A rank-one comparison for the transverse-field Ising model on a graph of six sites and seven bonds

Each site has a spin ½ with Pauli matrices X, Y, Z, and a string is a product of these. Enclose the lowest eigenvalue E₀ of
  (a) H = 2Z₁Z₂ + 2Z₁Z₃ + 2Z₂Z₃ + Z₃Z₄ + Z₃Z₅ + Z₄Z₆ + 2Z₅Z₆ − 3X₁ − 3X₂ − 4X₃ − 3X₄ − 4X₅ − 4X₆
  (b) H = 2Z₁Z₂ + Z₁Z₃ + Z₂Z₃ + 2Z₃Z₄ + 2Z₃Z₅ + 2Z₄Z₆ + 2Z₅Z₆ − 4X₁ − 4X₂ − 4X₃ − 4X₄ − 4X₅ − 4X₆
  (c) H = −Z₁Z₂ − 2Z₁Z₃ − 2Z₂Z₃ − 2Z₃Z₄ − 2Z₃Z₅ − Z₄Z₆ − Z₅Z₆ − 3X₁ − 3X₂ − 4X₃ − 3X₄ − 3X₅ − 4X₆

Bounds, including intermediate ones, are rounded outwards (lower ones down, upper ones up). Percentages come from the rounded numbers as printed.

(a) Write H = T + V, with T the field. Flipping all spins changes neither. In the Z basis and in binary order from all up, with the first spin kept up, V = 11, 5, 5, 7, 7, 5, 1, 7, −1, −7, −3, −1, −1, −3, −3, 3, 3, −3, −3, −1, −1, −3, −7, −1, −1, −7, −3, −1, −1, −3, −3, 3. Adding the two minima gives E₀ ≥ −21 − 7 = −28.

By Perron–Frobenius the ground state is even under that flip, and an even excitation of T's ground state φ reverses at least two X's. In the even sector, T's lowest level is −21 and its next is Δ = 2(3 + 3) = 12 higher, so there T ≥ −9 − 12|φ⟩⟨φ|. With D = V + 13.39, this gives H + 22.39 ≥ D − Δ|φ⟩⟨φ|. As D is positive, the right side is nonnegative just when ⟨φ|D⁻¹|φ⟩ ≤ 1/Δ, and φ weights all configurations equally. Counting equal values of V together, 32⟨φ|D⁻¹|φ⟩ is
  3/6.39 + 9/10.39 + 9/12.39 + 1/14.39 + 3/16.39 + 3/18.39 + 3/20.39 + 1/24.39 ≤ 2.6659 ≤ 32/12,
which proves E₀ ≥ −22.39.

For an upper bound, take these blocks side by side (unnormalized, with Z = 1 on ↑):
  2|↑↑↑⟩ + 3|↑↑↓⟩ + 3|↑↓↑⟩ + 3|↑↓↓⟩ + 3|↓↑↑⟩ + 3|↓↑↓⟩ + 3|↓↓↑⟩ + 2|↓↓↓⟩ on sites 1, 2 and 3, with ⟨X₁⟩ = ⟨X₂⟩ = ⟨X₃⟩ = 30/31, ⟨Z₃⟩ = 0, ⟨Z₁Z₂⟩ = ⟨Z₁Z₃⟩ = ⟨Z₂Z₃⟩ = −5/31
  4|↑↑↑⟩ + 6|↑↑↓⟩ + 5|↑↓↑⟩ + 5|↑↓↓⟩ + 5|↓↑↑⟩ + 5|↓↑↓⟩ + 6|↓↓↑⟩ + 4|↓↓↓⟩ on sites 4, 5 and 6, with ⟨X₄⟩ = ⟨X₅⟩ = 50/51, ⟨Z₄⟩ = ⟨Z₅⟩ = 0, ⟨X₆⟩ = 49/51, ⟨Z₄Z₆⟩ = ⟨Z₅Z₆⟩ = −10/51
A term's mean is the product of its parts' means in the blocks. This gives ⟨H⟩ = 2·(−5/31) + 2·(−5/31) + 2·(−5/31) − 10/51 + 2·(−10/51) − 3·(30/31) − 3·(30/31) − 4·(30/31) − 3·(50/51) − 4·(50/51) − 4·(49/51) ≤ −21.9392.

Hence −22.39 ≤ E₀ ≤ −21.9392, a gap of 48% of the trial energy's depth below the lowest level of the field alone (at −21). Numerically (uncertified) E₀ ≈ −22.1451, so the lower bound has 54% of the slack.

(b) Now V = 12, 4, 4, 4, 4, 4, −4, 4, 0, −8, 0, 0, 0, 0, 0, 8, 6, −2, −2, −2, −2, −2, −10, −2, −2, −10, −2, −2, −2, −2, −2, 6. Adding the two minima gives E₀ ≥ −24 − 10 = −34.

In the even sector, T's lowest level is −24 and its next is Δ = 2(4 + 4) = 16 higher, so there T ≥ −8 − 16|φ⟩⟨φ|. With D = V + 17.51, this gives H + 25.51 ≥ D − Δ|φ⟩⟨φ|. Then 32⟨φ|D⁻¹|φ⟩ is
  2/7.51 + 1/9.51 + 1/13.51 + 12/15.51 + 6/17.51 + 6/21.51 + 2/23.51 + 1/25.51 + 1/29.51 ≤ 1.9990 ≤ 32/16,
which proves E₀ ≥ −25.51.

For an upper bound, start from the state with X₁ = X₂ = X₃ = X₄ = X₅ = X₆ = 1. With c = cos θ and s = sin θ, U = exp(iθG/2) has U†PU = cP + i·sPG if P anticommutes with G. Apply U in turn for
  G = Y₃Z₄, c₁ = 24/25, s₁ = −7/25
  G = Z₄Y₆, c₂ = 24/25, s₂ = −7/25
  G = Y₅Z₆, c₃ = 24/25, s₃ = −7/25
  G = Z₁Y₂, c₄ = 24/25, s₄ = −7/25
Only products of the fixed strings have nonzero means in the starting state, so ⟨Z₁Z₂⟩ = s₄ = −7/25, ⟨Z₁Z₃⟩ = ⟨Z₂Z₃⟩ = 0, ⟨Z₃Z₄⟩ = s₁ = −7/25, ⟨Z₃Z₅⟩ = s₁s₂s₃ = −343/15625, ⟨Z₄Z₆⟩ = s₂ = −7/25, ⟨Z₅Z₆⟩ = s₃ = −7/25, ⟨X₁⟩ = ⟨X₂⟩ = c₄ = 24/25, ⟨X₃⟩ = c₁ = 24/25, ⟨X₄⟩ = c₁c₂ = 576/625, ⟨X₅⟩ = c₃ = 24/25, ⟨X₆⟩ = c₂c₃ = 576/625. This gives ⟨H⟩ = 2·(−7/25) + 2·(−7/25) + 2·(−343/15625) + 2·(−7/25) + 2·(−7/25) − 4·(24/25) − 4·(24/25) − 4·(24/25) − 4·(576/625) − 4·(24/25) − 4·(576/625) ≤ −25.0167.

Hence −25.51 ≤ E₀ ≤ −25.0167, a gap of 49% of the trial energy's depth below the lowest level of the field alone (at −24). Numerically E₀ ≈ −25.4214, so the upper bound has 82% of the slack.

(c) Now V = −11, −7, −5, −5, −5, −5, 1, −3, 5, 9, 3, 3, 3, 3, 1, −3, −5, −1, 1, 1, 1, 1, 7, 3, 3, 7, 1, 1, 1, 1, −1, −5. Adding the two minima gives E₀ ≥ −20 − 11 = −31.

In the even sector, T's lowest level is −20 and its next is Δ = 2(3 + 3) = 12 higher, so there T ≥ −8 − 12|φ⟩⟨φ|. With D = V + 14.08, this gives H + 22.08 ≥ D − Δ|φ⟩⟨φ|. Then 32⟨φ|D⁻¹|φ⟩ is
  1/3.08 + 1/7.08 + 6/9.08 + 2/11.08 + 2/13.08 + 10/15.08 + 6/17.08 + 1/19.08 + 2/21.08 + 1/23.08 ≤ 2.6652 ≤ 32/12,
which proves E₀ ≥ −22.08.

For an upper bound, start from the state with X₁ = X₂ = X₃ = X₄ = X₅ = X₆ = 1. Apply U in turn for
  G = Y₃Z₄, c₁ = 24/25, s₁ = 7/25
  G = Y₁Z₃, c₂ = 24/25, s₂ = 7/25
  G = Y₂Z₃, c₃ = 24/25, s₃ = 7/25
  G = Z₃Y₅, c₄ = 24/25, s₄ = 7/25
Then ⟨Z₁Z₂⟩ = s₂s₃ = 49/625, ⟨Z₁Z₃⟩ = s₂ = 7/25, ⟨Z₂Z₃⟩ = s₃ = 7/25, ⟨Z₃Z₄⟩ = s₁ = 7/25, ⟨Z₃Z₅⟩ = s₄ = 7/25, ⟨Z₄Z₆⟩ = ⟨Z₅Z₆⟩ = 0, ⟨X₁⟩ = c₂ = 24/25, ⟨X₂⟩ = c₃ = 24/25, ⟨X₃⟩ = c₁c₂c₃c₄ = 331776/390625, ⟨X₄⟩ = c₁ = 24/25, ⟨X₅⟩ = c₄ = 24/25, ⟨X₆⟩ = 1. This gives ⟨H⟩ = −49/625 − 2·(7/25) − 2·(7/25) − 2·(7/25) − 2·(7/25) − 3·(24/25) − 3·(24/25) − 4·(331776/390625) − 3·(24/25) − 3·(24/25) − 4 ≤ −21.2357.

Hence −22.08 ≤ E₀ ≤ −21.2357, a gap of 68% of the trial energy's depth below the lowest level of the field alone (at −20). Numerically E₀ ≈ −21.6209, so the lower bound has 54% of the slack.